Smearing bounds for a quantum plasma of two species

Point charges Z fill space on a rigid background of charge density −3/(4πr_s³), with Coulomb forces, in Hartree units. We bound the ground-state energy per particle, ε, at r_s = 0.08, 0.3, 4 and 10.

Species | Fixed share | Z | Mass | Statistics
A | 0.9 | 1 | 1 | Bose
B | 0.1 | 2 | 8 | Fermi, two flavours

Bounds are rounded outwards (lower ones down, upper ones up) unless marked ≈, and each species' trial energy is rounded up. Gaps come from the printed numbers.

Following Lieb and Narnhofer, smear each charge over a radius R, with a share Q(y) of it within yR. By Newton's theorem that lowers the repulsion, and with the self-energies Z²α/R added the electrostatic energy is positive. Here α = (1 + ∫₀¹Q²/y² dy)/2. The background costs ZβR²/(2r_s³) more, with β = ∫₀¹y² dQ. The best R = r_s∛(Zα/β) bounds the potential energy by −cZ^(5/3)/r_s, where c = (3/2)∛(α²β).

(a) The density ∝ (1 + 3y²)(1 − y⁴)/y² has Q = (35/48)y + (35/48)y³ − (7/48)y⁵ − (5/16)y⁷, so Q²/y² = 1225/2304 + (1225/1152)y² + (245/768)y⁴ − (385/576)y⁶ − (1001/2304)y⁸ + (35/384)y¹⁰ + (25/256)y¹². Then 2α = 1 + 1225/2304 + 1225/3456 + 49/768 − 55/576 − 1001/20736 + 35/4224 + 25/3328 = 21104/11583, and β = 35/144 + 7/16 − 5/48 − 35/144 = 1/3. So ∛(α/β) = 1.398 and c ≤ 0.9774.

(b) The density ∝ (1 + 3y²)/y² has Q = (1/2)y + (1/2)y³, so Q²/y² = 1/4 + (1/2)y² + (1/4)y⁴. Then 2α = 1 + 1/4 + 1/6 + 1/20 = 22/15, and β = 1/6 + 3/10 = 7/15. So ∛(α/β) = 1.163 and c ≤ 0.9462.

(c) The density ∝ (1 + 3y)(1 − y)²/y has Q = (30/11)y² + (20/11)y³ − (75/11)y⁴ + (36/11)y⁵, so Q²/y² = (900/121)y² + (1200/121)y³ − (4100/121)y⁴ − (840/121)y⁵ + (7065/121)y⁶ − (5400/121)y⁷ + (1296/121)y⁸. Then 2α = 1 + 300/121 + 300/121 − 820/121 − 140/121 + 7065/847 − 675/121 + 144/121 = 1675/847, and β = 15/11 + 12/11 − 50/11 + 180/77 = 19/77. So ∛(α/β) = 1.588 and c ≤ 0.9338.

The uniform ball has α = β = 3/5 and c = 9/10, the best of these. Here ⟨Z^(5/3)⟩ = 0.9 + 0.1 × 3.1748 = 1.2175, which one radius for all would raise to ∛(⟨Z²⟩²⟨Z⟩) = ∛(1.3² × 1.1) = 1.2296. Ideal Fermi seas bound the kinetic energy by (0.1 × 0.027925)/r_s² ≈ 0.0027925/r_s². From above, fermions take the best of a Fermi sea, a polarized one and a polarized determinant of Gaussians on a bcc lattice while bosons take a Bogoliubov state or a bcc crystal of Gaussians. The species are either mixed but independent, or apart in neutral domains, and the table has each one's energy per particle.

r_s | 0.08 | 0.3 | 4 | 10
ε ≥, uniform balls of one radius | −13.40 | −3.658 | −0.2765 | −0.1107
ε ≥, (a) | −14.44 | −3.936 | −0.2974 | −0.1190
ε ≥, (b) | −13.97 | −3.809 | −0.2879 | −0.1152
ε ≥, (c) | −13.78 | −3.759 | −0.2841 | −0.1137
ε ≥, uniform balls with R ∝ ∛Z | −13.27 | −3.622 | −0.2738 | −0.1096
A mixed | −2.31 (Bogoliubov) | −0.783 (Bogoliubov) | −0.0775 (Bogoliubov) | −0.0412 (crystal)
B mixed | −6.05 (polarized) | −3.430 (crystal) | −0.3627 (crystal) | −0.1510 (crystal)
ε ≤, mixed | −2.68 | −1.047 | −0.1060 | −0.0521
A apart | −2.43 (Bogoliubov) | −0.827 (Bogoliubov) | −0.0825 (Bogoliubov) | −0.0426 (crystal)
B apart | −4.58 (sea) | −4.946 (crystal) | −0.6170 (crystal) | −0.2606 (crystal)
ε ≤, apart | −2.64 | −1.238 | −0.1359 | −0.0644
best gap/(0.9⟨Z^(5/3)⟩/r_s) | 77% | 65% | 50% | 41%